Critical couplings of the finite-range well r⁶(1 − r²), from Birman–Schwinger traces

In the continuum in three dimensions, H = −∇² − g v(r) (ħ = 1, mass ½), with v(r) = r⁶(1 − r²) for r < 1 and v = 0 beyond. Bound states with ℓ = 0 appear at couplings g₁ < g₂ < …. Bound the first two from the sums Tₙ = Σⱼ gⱼ⁻ⁿ, then repeat for ℓ = 1 and for ℓ = 2.

Bounds are rounded outwards (lower ones down, upper ones up). Percentages come from the printed numbers.

At zero energy the radial function is f, with f″ + 2f′/r = −g v f and f(0) = 1. It joins 1/r at r = 1 when the Jost function D(g) = f(1) + f′(1) vanishes. In f = Σ(−g)ⁿfₙ, with f₀ = 1, the step from v fₙ to fₙ₊₁ turns r^p into r^(p+2)/((p + 2)(p + 3)). With D = Σ(−g)ⁿdₙ, so that dₙ₊₁ = ∫₀¹ r v fₙ dr:

v f₀ = r⁶ − r⁸
f₁ = r⁸/72 − r¹⁰/110
d₁ = 1/8 − 1/10 = 1/40 = 0.025
v f₁ = r¹⁴/72 − 91r¹⁶/3960 + r¹⁸/110
f₂ = r¹⁶/19584 − 91r¹⁸/1354320 + r²⁰/46200
d₂ = 1/1152 − 91/71280 + 1/2200 = 131/2851200 ≈ 0.00004594557
d₃ ≈ 3.060183×10⁻⁸, d₄ ≈ 1.051498×10⁻¹¹

Decimals are shown rounded, and later steps use unrounded values. D is the determinant Π(1 − g/gⱼ) of a positive kernel, so T₁ = d₁, T₂ = d₁T₁ − 2d₂, and so on by Newton's identities:

T₂ = 1/1600 − 131/1425600 = 19/35640 ≈ 0.0005331089
T₃ = 19/1425600 − 131/114048000 + 718087/7821830016000 = 4999/407386980 ≈ 0.00001227089
T₄ ≈ 3.067722×10⁻⁷ − 2.449399×10⁻⁸ + 7.650458×10⁻¹⁰ − 4.205991×10⁻¹¹ ≈ 2.830012×10⁻⁷

Positivity means Tₙ^(−1/n) < g₁ < Tₙ₋₁/Tₙ. By Bonferroni's inequalities, the first zero of D cut off at order n is a lower bound for odd n and an upper one for even n. A validated node count gives 43.3564093 < g₁ < 43.3564094, and brackets give each printed bound's relative error, from the middle of that interval.

n | Tₙ^(−1/n) | Tₙ₋₁/Tₙ | zero at order n
1 | 40.0 (7.7%) | none | 40.0 (7.7%)
2 | 43.310 (0.11%) | 46.9 (8.2%) | 43.48 (0.29%)
3 | 43.3552 (0.0028%) | 43.446 (0.21%) | 43.3546 (0.0042%)
4 | 43.356371 (0.000088%) | 43.3599 (0.0081%) | 43.356426 (0.000038%)

Four traces also define a 2×2 Ritz problem, (T₁ − gT₂)(T₃ − gT₄) = (T₂ − gT₃)², or g² − 1803.217g + 76303.46 = 0. Its roots G₁ ≈ 43.3577 and G₂ ≈ 1759.9 give g₁ ≤ 43.3577, 2.7 times closer than T₃/T₄, and g₂ ≤ 1760. Taking G₂⁻⁴ ≈ 1.04×10⁻¹³ out of T₄ gives g₁ ≥ 43.356375, barely above 43.356371. Taking G₁⁻² ≈ 0.000531946 out of T₂ gives g₂ ≥ 927, which is 8.1% below the node count's g₂ ≈ 1008.2.

For ℓ = 1, the divisor is (p + 2)(p + 5) and D = f(1) + f′(1)/3:
v f₀ = r⁶ − r⁸
f₁ = r⁸/88 − r¹⁰/130
d₁ = 1/24 − 1/30 = 1/120 ≈ 0.008333333
v f₁ = r¹⁴/88 − 109r¹⁶/5720 + r¹⁸/130
f₂ = r¹⁶/26752 − 109r¹⁸/2162160 + r²⁰/59800
d₂ = 1/4224 − 109/308880 + 1/7800 = 149/12355200 ≈ 0.00001205970
d₃ ≈ 7.042720×10⁻⁹, d₄ ≈ 2.211978×10⁻¹²
T₂ = 1/14400 − 149/6177600 = 7/154440 ≈ 0.00004532505
T₃ = 7/18532800 − 149/1482624000 + 2906647/137572186752000 = 583/1954150380 ≈ 2.983394×10⁻⁷
T₄ ≈ 2.486161×10⁻⁹ − 5.466064×10⁻¹⁰ + 5.868933×10⁻¹¹ − 8.847914×10⁻¹² ≈ 1.989396×10⁻⁹
Then g² − 2627.507g + 371250.2 = 0, so 149.7342 ≤ g₁ ≤ 149.839 and, from T₂, 1128 ≤ g₂ ≤ 2478.

For ℓ = 2, the divisor is (p + 2)(p + 7) and D = f(1) + f′(1)/5:
v f₀ = r⁶ − r⁸
f₁ = r⁸/104 − r¹⁰/150
d₁ = 1/40 − 1/50 = 1/200 = 0.005
v f₁ = r¹⁴/104 − 127r¹⁶/7800 + r¹⁸/150
f₂ = r¹⁶/34944 − 127r¹⁸/3229200 + r²⁰/75000
d₂ = 1/8320 − 127/702000 + 1/15000 = 167/28080000 ≈ 5.947293×10⁻⁶
d₃ ≈ 3.084440×10⁻⁹, d₄ ≈ 8.904609×10⁻¹³
T₂ = 1/40000 − 167/14040000 = 23/1755000 ≈ 0.00001310541
T₃ = 23/351000000 − 167/5616000000 + 181277/19590480000000 = 383/8502812500 ≈ 4.504392×10⁻⁸
T₄ ≈ 2.252196×10⁻¹⁰ − 7.794174×10⁻¹¹ + 1.542220×10⁻¹¹ − 3.561844×10⁻¹² ≈ 1.591382×10⁻¹⁰
Then g² − 3627.363g + 944369.3 = 0, so 281.554 ≤ g₁ ≤ 282.32 and, from T₂, 1337 ≤ g₂ ≤ 3346.

In these two cases node counts give g₁ ≈ 149.7408 and 281.624, and g₂ ≈ 1281.6 and 1578.5, so g₂/g₁ goes from 23.3 to 8.56 and 5.60. Bargmann's 1/T₁ now falls short of g₁ by 20% and 29%, and T₂^(−1/2) by 0.80% and 1.9%. Since 282.32 < 927, the first ℓ = 2 level binds before the second ℓ = 0 level.